Can He₃H⁶⁺ as a piece of the diamond lattice hold together at any size?

Nuclei 1–4, of charges 2, 2, 1, 2, are fixed at (0,0,0), (0,2,2), (1,1,1) and (2,0,2), in units of a/√3. An electron in ℝ³, at distances r₁, …, r₄ from them, has H = −½Δ − 2/r₁ − 2/r₂ − 1/r₃ − 2/r₄ in atomic units. Does its ground energy E(a), plus the nuclear repulsion, ever fall below He⁺'s −2? If the charges are multiplied by t, below which t* does some size fall under the scaled atom's −2t²?

Bounds are rounded outwards (lower ones down, upper ones up), with coefficients of −1/a² rounded up and sizes after "up to" rounded down. The gap comes from the printed bounds.

The point group C₃v makes the sites within {1,2,4} equivalent. The repulsion is u/a with u = 6/1 + 12/1.63, which with exact distances is between 13.3 and 13.4. So He₃H⁶⁺ can be bound only where B = a(−2 − E) exceeds u.

Large a. For any vector field F, ‖∇ψ + Fψ‖² ≥ 0 shows that E is above the least value of W = potential + ½div F − ½F². Take F radial, of size Z(1 − r²/(0.5a)²), within 0.5a of each nucleus Z, and zero elsewhere. There the other charges Z′, at distances xa, attract by at most Φ/a + Gr/a², with Φ = Σ Z′/x and G = Σ Z′/(x(x − 0.5)). So W ≥ −Z²/2 − Φ/a − Gr/a² + (Z²r²/2 − 2Zr)/(0.5a)². Minimizing over r leaves −Z²/2 − Φ/a − (2 + 0.25G/Z)²/(0.5a²). Outside, W is harmonic, and it jumps up on leaving a sphere, so it is no lower. With exact distances and Φ and G rounded up, E is above the least of these:
site 1: Φ = 1/1 + 4/1.63 ≈ 3.45 and G = 1/(1×0.5) + 4/(1.63×1.13) ≈ 4.17, giving −2 − 3.45/a − 12.8/a²;
site 3: Φ = 6/1 ≈ 6 and G = 6/(1×0.5) ≈ 12, giving −0.5 − 6/a − 50/a².

Small a. E rises with a (Lieb–Simon) from the united atom's −24.5, so B ≤ u up to a = 13.3/22.5 ≥ 0.59. Birman–Schwinger floors carry that on. They keep 3 shells of Sturmians a site, and overstate the attraction by giving all later shells the next one's strength, 1/4:
E(0.59) ≥ −9.17 covers a ≤ 13.3/7.17, so up to 1.8.
E(1.8) ≥ −5.34 covers a ≤ 13.3/3.34, so up to 3.9.
From 3.9 on, the large-a formula gives B ≤ 13.0 ≤ 13.3. So no size of this He₃H⁶⁺ is bound. With 1 and 2 shells the steps only get to 1.6 and 2.8. It takes 2 steps with 3 shells (20 ms) and 2 steps with 4 shells (30 ms).

Charges times t, at size a/t, have t² times the energy and t³ times the repulsion, so t* = sup B/u. (Below it the cluster beats one atom and bare nuclei, though it may still break up in other ways.) The floors below use 15 shells, or where starred Neumann bracketing with a sphere around each nucleus. Between rows E rises, and a²E lies above its chord, being a minimum of functions linear in a. That gives a ceiling on B throughout the stretch from the row before. The last column, from Gaussians, is uncertified.
a | E ≥ | B ≤ | B ≤, throughout | B ≈
0.25 | −14.61 | 3.16 | 3.66 | 3.15
0.5 | −10.06 | 4.03 | 4.03 | 4.02
0.75 | −7.746 | 4.31 | 4.31 | 4.31
1 | −6.353 | 4.36 | 4.38 | 4.35
1.25 | −5.423 | 4.28 | 4.36 | 4.27
1.5 | −4.764 | 4.15 | 4.28 | 4.14
2 | −3.926 | 3.86 | 4.15 | 3.82
2.5 | −3.470 | 3.68 | 3.86 | 3.60
3 | −3.216 | 3.65 | 3.71 | 3.51
4 | −2.950 | 3.80 | 3.89 | 3.46
5 | −2.818 | 4.09 | 4.11 | 3.46
6 | −2.747 | 4.49 | 4.49 | 3.45
7.5 | −2.639* | 4.80 | 4.85 | 3.45
10 | −2.451* | 4.51 | 5.02 | 3.45
Beyond 10, the large-a formula gives B ≤ 4.73. At a = 1 a Sturmian trial function has E ≤ −6.345, so B reaches 4.34. The ceiling 5.02 comes from 7.5 ≤ a ≤ 10, where B is really about 3.45, so most of the slack there is in the floors. So 4.34/13.4 ≤ t* ≤ 5.02/13.3, or t* is in [0.323, 0.378], a gap of 17% of the lower end.